Ground-state bootstrap of an anharmonic well in a magnetic field

A spinless particle of unit mass and charge moves in ℝ², with ħ = 1, in a uniform field B = 4 across the plane. H = ½(p − A)² + V, with A = ½B(−y, x) and
  V = −(x² + y²) − (x² + y²)² + 3x²y² + 0.25(x² + y²)³.
Bound the ground energy E₀ on both sides.

Bounds, including those on V and trial energies, are rounded outwards (lower ones down, upper ones up). Widths, growth factors and percentages come from the printed numbers, and keep two significant digits.

Expanded,
  H = 0.5p_x² + 0.5p_y² − 2xp_y + 2yp_x + 0.25x⁶ + 0.75x⁴y² + 0.75x²y⁴ + 0.25y⁶ − x⁴ + x²y² − y⁴ + x² + y².
Means are averaged over the symmetries (x, y) → (−x, −y); y → −y with complex conjugation; (x, y) → (y, −x). The equations of motion are
  i[H, x] = p_x + 2y
  i[H, y] = p_y − 2x
  i[H, p_x] = 2p_y − 1.5x⁵ − 3x³y² − 1.5xy⁴ + 4x³ − 2xy² − 2x
  i[H, p_y] = −2p_x − 1.5x⁴y − 3x²y³ − 1.5y⁵ − 2x²y + 4y³ − 2y
and stationarity gives
  O = xp_x: ⟨p_x²⟩ + 2⟨xp_y⟩ + 2⟨yp_x⟩ − 1.5⟨x⁶⟩ − 3⟨x⁴y²⟩ − 1.5⟨x²y⁴⟩ + 4⟨x⁴⟩ − 2⟨x²y²⟩ − 2⟨x²⟩ = 0
  O = yp_y: ⟨p_y²⟩ − 2⟨xp_y⟩ − 2⟨yp_x⟩ − 1.5⟨x⁴y²⟩ − 3⟨x²y⁴⟩ − 1.5⟨y⁶⟩ − 2⟨x²y²⟩ + 4⟨y⁴⟩ − 2⟨y²⟩ = 0
No operator lowers the ground energy, so ⟨O†[H, O]⟩ ≥ 0:
  O = x − iy: −⟨xp_y⟩ + ⟨yp_x⟩ + 2⟨x²⟩ + 2⟨y²⟩ + 1 ≥ 0
  O = p_x + ip_y: −2⟨p_x²⟩ − 2⟨p_y²⟩ + 1.5⟨x⁵p_y⟩ − 1.5⟨x⁴yp_x⟩ + 3⟨x³y²p_y⟩ − 3⟨x²y³p_x⟩ + 1.5⟨xy⁴p_y⟩ − 1.5⟨y⁵p_x⟩ − 4⟨x³p_y⟩ − 2⟨x²yp_x⟩ + 2⟨xy²p_y⟩ + 4⟨y³p_x⟩ + 2⟨xp_y⟩ − 2⟨yp_x⟩ + 4.5⟨x⁴⟩ + 9⟨x²y²⟩ + 4.5⟨y⁴⟩ − 5⟨x²⟩ − 5⟨y²⟩ + 2 ≥ 0
  O = p_x − ip_y: 2⟨p_x²⟩ + 2⟨p_y²⟩ − 1.5⟨x⁵p_y⟩ + 1.5⟨x⁴yp_x⟩ − 3⟨x³y²p_y⟩ + 3⟨x²y³p_x⟩ − 1.5⟨xy⁴p_y⟩ + 1.5⟨y⁵p_x⟩ + 4⟨x³p_y⟩ + 2⟨x²yp_x⟩ − 2⟨xy²p_y⟩ − 4⟨y³p_x⟩ − 2⟨xp_y⟩ + 2⟨yp_x⟩ + 4.5⟨x⁴⟩ + 9⟨x²y²⟩ + 4.5⟨y⁴⟩ − 5⟨x²⟩ − 5⟨y²⟩ + 2 ≥ 0
  O = p_x − ix: −⟨p_x²⟩ + 2⟨xp_y⟩ − 2⟨yp_x⟩ − 1.5⟨x⁶⟩ − 3⟨x⁴y²⟩ − 1.5⟨x²y⁴⟩ + 7.75⟨x⁴⟩ + 2.5⟨x²y²⟩ + 0.75⟨y⁴⟩ − 8⟨x²⟩ + ⟨y²⟩ + 1.5 ≥ 0
  O = p_y − iy: −⟨p_y²⟩ + 2⟨xp_y⟩ − 2⟨yp_x⟩ − 1.5⟨x⁴y²⟩ − 3⟨x²y⁴⟩ − 1.5⟨y⁶⟩ + 0.75⟨x⁴⟩ + 2.5⟨x²y²⟩ + 7.75⟨y⁴⟩ + ⟨x²⟩ − 8⟨y²⟩ + 1.5 ≥ 0
Products of x and p are Weyl-ordered.

The lowest Landau level and V ≥ −5.263, which a sum of squares proves, give E₀ ≥ −3.263. With mixed moments, H equals −2.4 + Σ v†Gv, where the positive pivots of G's Gaussian elimination show that it is a sum of squares:
  v = (y², x², 1), G = [0.356, 0.354, −1.0295; 0.354, 0.356, −1.0295; −1.0295, −1.0295, 3.078], pivots ≈ 0.36, 0.0040, 0.092
    v†Gv = 0.356x⁴ + 0.708x²y² + 0.356y⁴ − 2.059x² − 2.059y² + 3.078
  v = (p_y, ip_x, iy³, xy², ix²y, x³, iy, x), G = [0.5, −0.328, −0.142, 0, −0.385, 0, −0.339, −1; −0.328, 0.5, 0, 0.385, 0, 0.142, 1, 0.339; −0.142, 0, 0.25, −0.126, 0.02, −0.0461, −0.678, 0.386; 0, 0.385, −0.126, 0.71, −0.341, 0.02, 1.05, 0.073; −0.385, 0, 0.02, −0.341, 0.71, −0.126, 0.073, 1.05; 0, 0.142, −0.0461, 0.02, −0.126, 0.25, 0.386, −0.678; −0.339, 1, −0.678, 1.05, 0.073, 0.386, 3.87, −0.18; −1, 0.339, 0.386, 0.073, 1.05, −0.678, −0.18, 3.87], pivots ≈ 0.50, 0.28, 0.18, 0.19, 0.025, 0.023, 0.0081, 0.0080
    v†Gv = 0.5p_x² + 0.5p_y² − 2xp_y + 2yp_x + 0.25x⁶ + 0.75x⁴y² + 0.75x²y⁴ + 0.25y⁶ − 1.356x⁴ + 0.292x²y² − 1.356y⁴ + 3.059x² + 3.059y² − 0.678
So E₀ ≥ −2.4.

By themselves, squares O†O with O above weight 3 add nothing, since their leading terms can't cancel. They count in the rows that impose both ⟨O†O⟩ ≥ 0 and ⟨O†[H, O]⟩ ≥ 0. The weights are 1 for x and y and 3 for each momentum. The table has the least and greatest ⟨H⟩ that the constraints allow, for all O up to a weight, from exactly checked semidefinite duals. The width between them is relative to E₀ − min V ≈ 4.79.

constraints | free moments | lower | upper | width | seconds
squares only | 9 | −2.26 | none | — | 0.04
both, weight 3 | 11 | −2.26 | 1.36 | 0.76 | 0.1
both, weight 4 | 18 | −0.94 | 1.25 | 0.46 | 0.2
both, weight 5 | 28 | −0.63 | 0.74 | 0.29 | 0.4
both, weight 6 | 37 | −0.496 | 0.44 | 0.20 | 1
both, weight 7 | 52 | −0.4713 | −0.26 | 0.044 | 3
both, weight 8 | 67 | −0.46961 | −0.35 | 0.025 | 8
both, weight 9 | 86 | −0.46916 | −0.429 | 0.0084 | 29
both, weight 10 | 106 | −0.468837 | −0.434 | 0.0073 | 76

A trial state with 46 oscillator states a mode gives E₀ ≤ −0.468811. With constraints left out at weight 8, each bound's distance from the opposite end of the best interval, [−0.468837, −0.468811], grows by the factor in brackets:

restriction | lower | upper
momenta appear in no product | −0.80 (×410) | 1.12 (×13)
no product of two momenta | −0.481 (×15) | 0.11 (×4.9)
no O above weight 3 mixes variables | −0.71 (×300) | 1.09 (×13)
⟨O†[H, O]⟩ ≥ 0 only to weight 7, stationarity kept | −0.4699 (×1.4) | −0.33 (×1.2)
⟨O†O⟩ only to weight 7 | −0.4701 (×1.6) | −0.31 (×1.3)

With ⟨H⟩ at most the trial state's energy, the constraints bound other means, beside uncertified values.

mean of | certified at weight 8 | an optimum with squares only
L = xp_y − yp_x | [4.11, 4.22] | 5.14
x² + y² | [2.352, 2.379] | 2.90
(x² + y²)² | [6.46, 6.57] | 8.39

The trial states (x + iy)ᵐ exp(−(x² + y²)/4v) have energies
  m = 0: 0.25/v + 2v − 5v² + 12v³ ≤ 1.303 at v = 0.32
  m = 1: 0.5/v − 2 + 4v − 15v² + 48v³ ≤ 0.784 at v = 0.27
  m = 2: 0.75/v − 4 + 6v − 30v² + 120v³ ≤ 0.496 at v = 0.24
  m = 3: 1/v − 6 + 8v − 50v² + 240v³ ≤ 0.441 at v = 0.22
  m = 4: 1.25/v − 8 + 10v − 75v² + 420v³ ≤ 0.610 at v = 0.2
At B = 0, weight 8 and a trial state put the ground energy in [−1.278474, −1.278459], so the diamagnetic shift is in [0.809622, 0.809663]. Keeping the zero-field state adds B²⟨x² + y²⟩/8 ≈ 4.00, which is 390% above the shift's upper bound. In other fields, at weight 8:

B | E₀ | ⟨xp_y − yp_x⟩
2 | [−0.970, −0.880] | [1.53, 2.05]
6 | [0.13, 0.25] | [6.50, 6.92]
8 | [0.813, 0.911] | [9.26, 9.62]